# A lower bound for every wave function made of electron pairs in fixed orbitals: 6 electrons in 5 orbitals of cytosine with its H9–N1–C2–N8 dihedral at 120°

Cytosine (C₄H₅N₃O, SMILES Nc1cc[nH]c(=O)n1, with its heavy atoms numbered from the left), turned about its N1–C2 bond so that the dihedral H9–N1–C2–N8 is 120° (from 0°). Bond lengths in Å: C6–O 1.21; C2–N8 1.31. We keep 6 electrons in 5 localized RHF/6-31G orbitals, and freeze the other 52. Filled in the mean field: 1 = sp(N8), 2 = π(C6–O), 3 = π(C2–N8). Empty: 4 = π*(C2–N8), 5 = π*(C6–O). Only h_pp and the Coulomb and exchange integrals are kept, as no others matter below.

H = Σ h_pq E_pq + ½ Σ (pq|rs) (E_pq E_rs − δ_qr E_ps), where E_pq = a†_p↑ a_q↑ + a†_p↓ a_q↓. It is defined by these rounded integrals, in millihartree, with h_pq = h_qp and (pq|rs) = (qp|rs) = (rs|pq). Any others are zero.
h11 = −2688, h22 = −2051, h33 = −2386, h44 = −1606, h55 = −1779
(11|11) = 743, (11|22) = 243, (11|33) = 495, (11|44) = 390, (11|55) = 324, (22|22) = 608, (22|33) = 242, (22|44) = 190, (22|55) = 472, (33|33) = 484, (33|44) = 421, (33|55) = 329, (44|44) = 495, (44|55) = 250, (55|55) = 511
(12|12) = 1, (13|13) = 41, (14|14) = 22, (15|15) = 10, (23|23) = 10, (24|24) = 6, (25|25) = 128, (34|34) = 106, (35|35) = 48, (45|45) = 17

Proved bounds are rounded outwards, the gaps between them come from the printed numbers, and a number after “at most” is rounded up. Means, estimates and other approximate numbers below are rounded one at a time, so a list of them can miss its exact total in the last digit, and one that shows as zero may just be small.

Let E be the lowest energy of 6 electrons among states in which each of these orbitals is either empty or doubly occupied (seniority zero). They include perfect pairing, the antisymmetrized geminal power and pair coupled cluster in these orbitals, so a lower bound on E limits the expectation value of H in any of those wave functions.

## Pairs as hard-core bosons

Let b_p = a_p↓ a_p↑ and N_p = b_p†b_p, which is 0 or 1. The b of different orbitals commute, and b_p b_p† = 1 − N_p. On these states
H = Σ_p (2 h_pp + (pp|pp)) N_p + Σ_{p<q} (4 (pp|qq) − 2 K_pq) N_p N_q + Σ_{p<q} K_pq (b_p†b_q + b_q†b_p),
with K_pq = (pq|pq). Count departures from the mean-field state Φ by x_i = 1 − N_i for its filled orbitals and x_a = N_a for its empty ones. Then the first two sums are
D = −8599 + 1765 x1 + 1576 x2 + 1442 x3 + 1019 x4 + 1081 x5 + 970 x1x2 + 1898 x1x3 − 1516 x1x4 − 1276 x1x5 + 948 x2x3 − 748 x2x4 − 1632 x2x5 − 1472 x3x4 − 1220 x3x5 + 966 x4x5

## A trial state

Moving a pair from i to a raises D by some Δ. If that were the only excitation, it would have the amplitude −t, with t = K/(Δ/2 + √(Δ²/4 + K²)), and would lower the energy by K t. These are the main ones.

| i → a | K | Δ | t | K t |
| --- | --- | --- | --- | --- |
| 1 → 4 | 22 | 1268 | 0.017 | 0.4 |
| 1 → 5 | 10 | 1570 | 0.006 | 0.1 |
| 2 → 4 | 6 | 1847 | 0.003 | 0.0 |
| 2 → 5 | 128 | 1025 | 0.123 | 15.7 |
| 3 → 4 | 106 | 989 | 0.106 | 11.2 |
| 3 → 5 | 48 | 1303 | 0.037 | 1.8 |

Tuning the amplitudes numerically for the lowest energy gives
ψ = exp(−0.01 b4†b1 − 0.01 b5†b1 − 0.12 b5†b2 − 0.1 b4†b3 − 0.03 b5†b3) Φ.
Summing exactly over its 9 configurations gives ⟨x⟩ ≈ (0.000, 0.014, 0.011, 0.010, 0.015). D has the mean −8573.26 and the hops −54.39, both rounded up, so E ≤ −8627.6.

## A nearly linear bound on D

The squares will need a positive multiple of each x, so first get rid of most of D's products. They are large, but they are nearly those of the square of the total charge. With y_i = −x_i and y_a = x_a, the sum Σ y is zero, so we may subtract (Σ λ_p y_p)(Σ y). That takes λ_p + λ_q from the coefficient of each y_p y_q, and λ_p from that of x_p, as x² = x. If every y_p y_q had the same coefficient, taking each λ to be half of it would remove them all. In general we tune the λ numerically for the best final bound, together with the bounds on the products that remain. That tuning allows the square of any combination of the b, or of the b†, and not only the simpler squares in the next section. Tuning the λ, with general squares and nothing rounded, reaches a lower bound of about −8628.5 (computed, not proved). With
λ = (880, 112, 836, 636, 384),
D = −8599 + 885 x1 + 1464 x2 + 606 x3 + 383 x4 + 697 x5 − 22 x1x2 + 182 x1x3 − 12 x1x5 − 1136 x2x5 − 54 x4x5
Drop the positive products. Bound each negative one by its own x, using x_p (1 − x_q) ≥ 0:
−22 x1x2 ≥ −22 x1, −12 x1x5 ≥ −12 x1, −1136 x2x5 ≥ −1136 x2, −54 x4x5 ≥ −54 x4
That leaves
D ≥ −8599 + 851 x1 + 328 x2 + 606 x3 + 329 x4 + 697 x5

## Squares that vanish to first order

To first order in its amplitudes, a state like ψ is annihilated by B_i = b_i† + Σ_a t_ia b_a† and by B_a = b_a + Σ_i t_ia b_i. Subtract Σ z_p B_p†B_p from H. That removes the hop between i and a exactly if t_ia = K_ia/(z_i + z_a). The squares of the B also contain z_p x_p + r_p (1 − x_p), where r_p = Σ_q z_q t_pq², which we round up, and the r are what lowers the bound. A hop c between two filled or two empty orbitals becomes a square when |c| (x_p + x_q) is added, so that is taken from the x too. The z should be as large as all this allows. Subtracting μ Σ y trades the filled orbitals' coefficients against the empty ones'. The numerically tuned value μ = −4 leaves room for
z = (806, 327, 561, 327, 692)
B1 = b1† + (22/1133) b4† + (10/1498) b5†
B2 = b2† + (6/654) b4† + (128/1019) b5†
B3 = b3† + (106/888) b4† + (48/1253) b5†
B4 = b4 + (22/1133) b1 + (6/654) b2 + (106/888) b3
B5 = b5 + (10/1498) b1 + (128/1019) b2 + (48/1253) b3

The squares' cross terms also change the hops between two filled or two empty orbitals, to c = K_pq − Σ_s z_s t_ps t_qs. The table below adds up their unrounded sizes for each orbital, and rounds up. The c are about
0.4 for 1–2, 40.1 for 1–3, 6.3 for 2–3, 14.0 for 4–5

| orbital | coefficient of x, with μ | z | r | sizes of its leftover hops | what is left |
| --- | --- | --- | --- | --- | --- |
| 1 | 847 | 806 | 0.16 | 40.5 | 0.66 |
| 2 | 324 | 327 | 10.95 | 6.7 | 1.25 |
| 3 | 602 | 561 | 5.68 | 46.4 | 0.28 |
| 4 | 333 | 327 | 8.33 | 14 | 0.33 |
| 5 | 701 | 692 | 6.02 | 14 | 1.02 |

No leftover is negative. Hence E ≥ −8599 − 0.16 − 10.95 − 5.68 − 8.33 − 6.02 = −8630.14.

The lower bound is at most 2.6 below the upper bound. Evaluating each nonnegative part in ψ shows where that slack lies.

| part | slack |
| --- | --- |
| the squares for the filled orbitals | 0.4 |
| the squares for the empty orbitals | 0.3 |
| the squares for the leftover hops | 1.2 |
| the products that were dropped or bounded | 0.5 |
| the leftover terms in x, and rounding | 0.1 |
| rounding of the total and of the rows above | 0.1 |

## Putting the other hops to work

A hop K between two filled or two empty orbitals was paid for by the plain square of b_p + b_q or its adjoint, which doesn't vanish on ψ. Use the square of B_p + B_q instead. It pays for part of the main hops as well, and should win back up to about K Σ_s (t_ps + t_qs)².

| hop | K | estimated gain |
| --- | --- | --- |
| 1–2 | 1 | 0.0 |
| 1–3 | 41 | 0.9 |
| 2–3 | 10 | 0.4 |
| 4–5 | 17 | 0.7 |

Do this for 1–3, 2–3 and 4–5, and skip any hop whose estimate is under 5% of the largest. So subtract Σ Z_pq B_p†B_q, where the matrix Z has z on its diagonal and these K off it, and is positive definite. The amplitudes must now solve Σ_j Z_ij t_ja + Σ_b t_ib Z_ba = K_ia, and r_p = Σ t_pq Z_qs t_sp. With μ = −1, take
z = (848, 333, 605, 334, 700)
B1 = b1† + 0.0147 b4† + 0.0054 b5†
B2 = b2† + 0.0042 b4† + 0.1235 b5†
B3 = b3† + 0.1116 b4† + 0.0342 b5†
B4 = b4 + 0.0147 b1 + 0.0042 b2 + 0.1116 b3
B5 = b5 + 0.0054 b1 + 0.1235 b2 + 0.0342 b3

The squares' cross terms also change the hops between two filled or two empty orbitals, to c = K_pq − Z_pq − Σ t_ps Z_su t_uq. The table below adds up their unrounded sizes for each orbital, and rounds up. The c are about
0.5 for 1–2, −0.7 for 1–3, −3.3 for 2–3, −2.7 for 4–5

| orbital | coefficient of x, with μ | z | r | sizes of its leftover hops | what is left |
| --- | --- | --- | --- | --- | --- |
| 1 | 850 | 848 | 0.1 | 1.2 | 0.9 |
| 2 | 327 | 333 | 10.71 | 3.9 | 0.81 |
| 3 | 605 | 605 | 5.11 | 4.1 | 1.01 |
| 4 | 330 | 334 | 7.87 | 2.8 | 1.07 |
| 5 | 698 | 700 | 5.92 | 2.8 | 1.12 |

No leftover is negative. Rounding the amplitudes leaves hops between filled and empty orbitals whose sizes add up to at most 0.12. Hence E ≥ −8599 − 0.1 − 10.71 − 5.11 − 7.87 − 5.92 − 0.12 = −8628.83.

The lower bound is at most 1.3 below the upper bound. Evaluating each nonnegative part in ψ shows where that slack lies.

| part | slack |
| --- | --- |
| the squares for the filled orbitals | 0.2 |
| the squares for the empty orbitals | 0.1 |
| the squares for the leftover hops | 0.1 |
| the products that were dropped or bounded | 0.5 |
| the leftover terms in x, and rounding | 0.2 |
| rounding of the total and of the rows above | 0.2 |

## Testing a natural-orbital functional

Piris's functional PNOF7 prescribes the means of x_p x_q and b_p†b_q directly, without a wave function. Pair the orbitals as 2–5 and 3–4, and let φ_p = √(⟨x_p⟩(1 − ⟨x_p⟩)). The two orbitals of a pair are excited together, with ⟨b_i†b_a⟩ = −φ_i. Orbitals of different pairs are excited independently, and yet have ⟨b_p†b_q⟩ = −φ_p φ_q. With ⟨x⟩ = 0.017 and 0.013 for the pairs, which is near its minimum, and 0 for any other orbital, its energy is about −8628.2. That is above the proved bound, so this test doesn't rule these means out.

## Result

So, rounding outwards, −8628.9 ≤ E ≤ −8627.6 is proved for this Hamiltonian. The window is 1.3 millihartree wide, against the 28.6 by which the upper bound lies below the mean-field determinant. Diagonalizing in floating point gives E ≈ −8627.8, which isn't part of the proof.